Necessary and sufficient conditions for the well 1/(r(1 + r)³) to bind

In the continuum in three dimensions, H = −∇² − g v(r) (ħ = 1, mass ½), with v(r) = 1/(r(1 + r)³). For angular momenta ℓ = 0, 1, 2, 3, 4, 7 and 15, bound the coupling at which the first bound state appears.

Bounds and their coefficients are rounded outwards (lower bounds down, sufficient couplings up). The table of lower bounds and the errors come from the printed numbers.

With t = ln r and λ = ℓ + ½, a sector binds exactly when some w(t), which stands for √r times the radial function, has ∫(w′² + λ²w²) dt < g∫q w² dt, where q = r²v. Hölder's inequality and the sharp Sobolev inequality on the line then require g^p I(p) ≥ C(2λ)^(2p−1), with I(p) = ∫q^p dt and C = p^p Γ(p)²/((p − 1)^(p−1) Γ(2p)) (Glaser–Martin–Grosse–Thirring). p = 1 is Bargmann's condition.

I(1) = ∫ 1/(1 + r)³ dr = 1/2 = 0.5, so g ≥ 4λ
I(5/4) = ∫ r^(1/4)/(1 + r)^(15/4) dr ≈ 0.272422, so g ≥ 7.2974λ^(6/5)
I(3/2) = ∫ √r/(1 + r)^(9/2) dr = 16/105 ≈ 0.152381, so g ≥ 8.9514λ^(4/3)
I(2) = ∫ r/(1 + r)⁶ dr = 1/20 = 0.05, so g ≥ 10.327λ^(3/2)
I(3) = ∫ r²/(1 + r)⁹ dr = 1/168 ≈ 0.00595238, so g ≥ 10.654λ^(5/3)
I(4) = ∫ r³/(1 + r)¹² dr = 1/1320 ≈ 0.000757576, so g ≥ 10.342λ^(7/4)
I(6) = ∫ r⁵/(1 + r)¹⁸ dr = 1/74256 ≈ 0.0000134669, so g ≥ 9.6728λ^(11/6)
p → ∞ is Hardy's bound. q peaks at r ≈ 0.500, where dq/dr = −(2r − 1)/(1 + r)⁴ vanishes, and q ≤ 4/27 gives g ≥ 27λ²/4.

The resulting lower bounds on g are:
ℓ | p = 1 | 5/4 | 3/2 | 2 | 3 | 4 | 6 | ∞
0 | 2.00 | 3.17 | 3.55 | 3.651 | 3.35 | 3.07 | 2.71 | 1.68
1 | 6.00 | 11.8 | 15.3 | 18.9 | 20.94 | 21.026 | 20.34 | 15.1
2 | 10.0 | 21.9 | 30.3 | 40.8 | 49.0 | 51.40 | 51.89 | 42.1
3 | 14.0 | 32.8 | 47.5 | 67.6 | 85.9 | 92.6 | 96.16 | 82.6
4 | 18.0 | 44.3 | 66.5 | 98.5 | 130 | 143 | 152.4 | 136
7 | 30.0 | 81.8 | 131 | 212 | 306 | 351 | 388 | 379
15 | 62.0 | 195 | 345 | 630 | 1026 | 1252 | 1471 | 1621

As v never rises, the s wave also needs √g ∫√v dr ≥ π/2 (Calogero–Cohn), and ∫√v dr = 2 gives g ≥ 0.61.

Any trial w gives a sufficient coupling, the left side's integral over the right's. Calogero's has a kink at r = R, and the Sobolev optimizers are smooth.
ℓ = 0: √min(r/R, R/r) with R = 0.46 gives 1/0.21622, or 4.63. sech(ln(r/0.43)/2) gives (4/3)/0.362287, or 3.6804.
ℓ = 1: min(r/R, R/r)^(3/2) with R = 0.49 gives 3/0.092812, or 32.4. sech³(ln(r/0.46)/2) gives (192/35)/0.259498, or 21.140.
ℓ = 2: min(r/R, R/r)^(5/2) with R = 0.49 gives 5/0.057807, or 86.5. sech⁵(ln(r/0.47)/2) gives (2560/231)/0.212762, or 52.088.
ℓ = 3: min(r/R, R/r)^(7/2) with R = 0.49 gives 7/0.041775, or 167.6. sech⁵(7 ln(r/0.48)/10) gives (512/33)/0.160648, or 96.58.
ℓ = 4: min(r/R, R/r)^(9/2) with R = 0.49 gives 9/0.032656, or 276. sech⁸(9 ln(r/0.49)/16) gives (294912/12155)/0.157225, or 154.318.
ℓ = 7: min(r/R, R/r)^(15/2) with R = 0.49 gives 15/0.019693, or 762. sech⁸(15 ln(r/0.49)/16) gives (98304/2431)/0.0981593, or 412.0.
ℓ = 15: min(r/R, R/r)^(31/2) with R = 0.5 gives 31/0.0095513, or 3246. sech⁸(31 ln(r/0.5)/16) gives (1015808/12155)/0.0483859, or 1728.

A validated node count gives the true thresholds, and relative errors are measured from the middle of its interval. The table has them for the better upper bound and for the best finite p above. Its last columns share out the latter's loss, unless that is negligible, between the two inequalities, in the true state (uncertified).
ℓ | between | upper bound's error | p | its error | Hölder's share | Sobolev's
0 | 3.67049 and 3.67050 | 0.27% | 2 | 0.53% | 69% | 31%
1 | 21.0914 and 21.0915 | 0.23% | 4 | 0.31% | 60% | 40%
2 | 51.9970 and 51.9971 | 0.17% | 6 | 0.21% | 56% | 44%
3 | 96.398 and 96.399 | 0.19% | 6 | 0.25% | 55% | 45%
4 | 154.2980 and 154.2981 | 0.013% | 6 | 1.2% | 53% | 47%
7 | 408.99 and 409.00 | 0.73% | 6 | 5.1% | 53% | 47%
15 | 1682.1 and 1682.2 | 2.7% | 6 | 13% | 53% | 47%